Young-diagram inequalities for the SU(4) ladder with unequal legs

For each n ∈ ℤ, the sites aₙ and bₙ have four states (colours), P swaps two sites, and

H = Σₙ [4 P(aₙ, aₙ₊₁) + 8 P(bₙ, bₙ₊₁) + P(aₙ, bₙ)].

Bound the ground-state energy per cell, e, in exact rationals.

Bounds are rounded outwards (lower ones down, upper ones up). The gap and percentages come from the printed bounds.

Averaged over n, let x = ⟨P(aₙ, aₙ₊₁)⟩, y = ⟨P(bₙ, bₙ₊₁)⟩ and z = ⟨P(aₙ, bₙ)⟩, so that e = 4x + 8y + z. A block here is two groups of sites, with one coupling inside each and one between them. The sum P(A) of all swaps in a group equals Σ(column − row) over the boxes of its Young diagram, which has at most four rows and is written by row lengths. The swaps across are P(A; B) = P(A ∪ B) − P(A) − P(B), and α⊗β → γ gives the diagrams of A, B and A ∪ B. A block's lowest level is a linear inequality on the means, and a linear program combines these.

Single bonds give x ≥ −1, y ≥ −1 and z ≥ −1, so e ≥ −4 − 8 − 1 = −13. Such blocks of three, four, five or six gain nothing in x, y and z alone.

Bring in the uncoupled p = ⟨P(bₙ, bₙ₊₂)⟩, which must cancel in the end:
- P(b₁, a₂, b₃, b₄; b₂) is least for [211]⊗[1] → [2111], at −5 + 2 = −3, so 2y + z + p ≥ −3.
- 2P(b₁, b₃; b₂) − P(b₁, b₃) is least for [11]⊗[1] → [111], at 2(−3 + 1) − (−1) = −3, tied with [2]⊗[1] → [21], so 4y − p ≥ −3.
Then e = 4x + 2y + (2y + z + p) + (4y − p) ≥ −4 − 2 − 3 − 3 = −12. An optimal point is x = −1, y = −1, z = 0, p = −1.

All two-group blocks of up to six among seven consecutive sites (ordered a₁, b₁, a₂, …), with 10 unknowns, stay at −12. The uncoupled p was picked with hindsight, by trying subsets of the means in this program's certificate.

From above, take products of antisymmetrized blocks. A swap is −1 inside one, and between blocks its mean is the chance of equal colours. Periods of 1, 2, 3 and 4 cells were searched.
- Single sites, repeated every two cells: give colour 1 to a₁, b₂ and colour 2 to b₁, a₂. Then x = 0, y = 0 and z = 0, so e ≤ 0.
- Pairs, repeated every four cells: antisymmetrize a₁a₂ in colours {1, 2}, b₁b₂ in colours {3, 4}, a₃a₄ in colours {3, 4} and b₃b₄ in colours {1, 2}. Then x = (−2×1 + 2×0)/4 = −1/2, y = (−2×1 + 2×0)/4 = −1/2 and z = 0, so e ≤ −6.
- Up to four sites, repeated every four cells: antisymmetrize a₁a₂a₃a₄ in a singlet and b₁b₂b₃b₄ in a singlet. Then x = (−3×1 + 1/4)/4 = −11/16, y = (−3×1 + 1/4)/4 = −11/16 and z = 1/4, so e ≤ −8.

Numerically, weighted clusters of 8 sites certify e ≥ −11.795 (3 s), and a matrix-product state of bond dimension 32 certifies e ≤ −9.249 (5 s). The gap between the rational bounds −12 and −8 is 4.00, about 32% of the best upper bound's depth below the infinite-temperature energy of 3.25.

The matrix-product state has x = −0.752, y = −0.791, z = 0.085 and p = −0.277 (uncertified).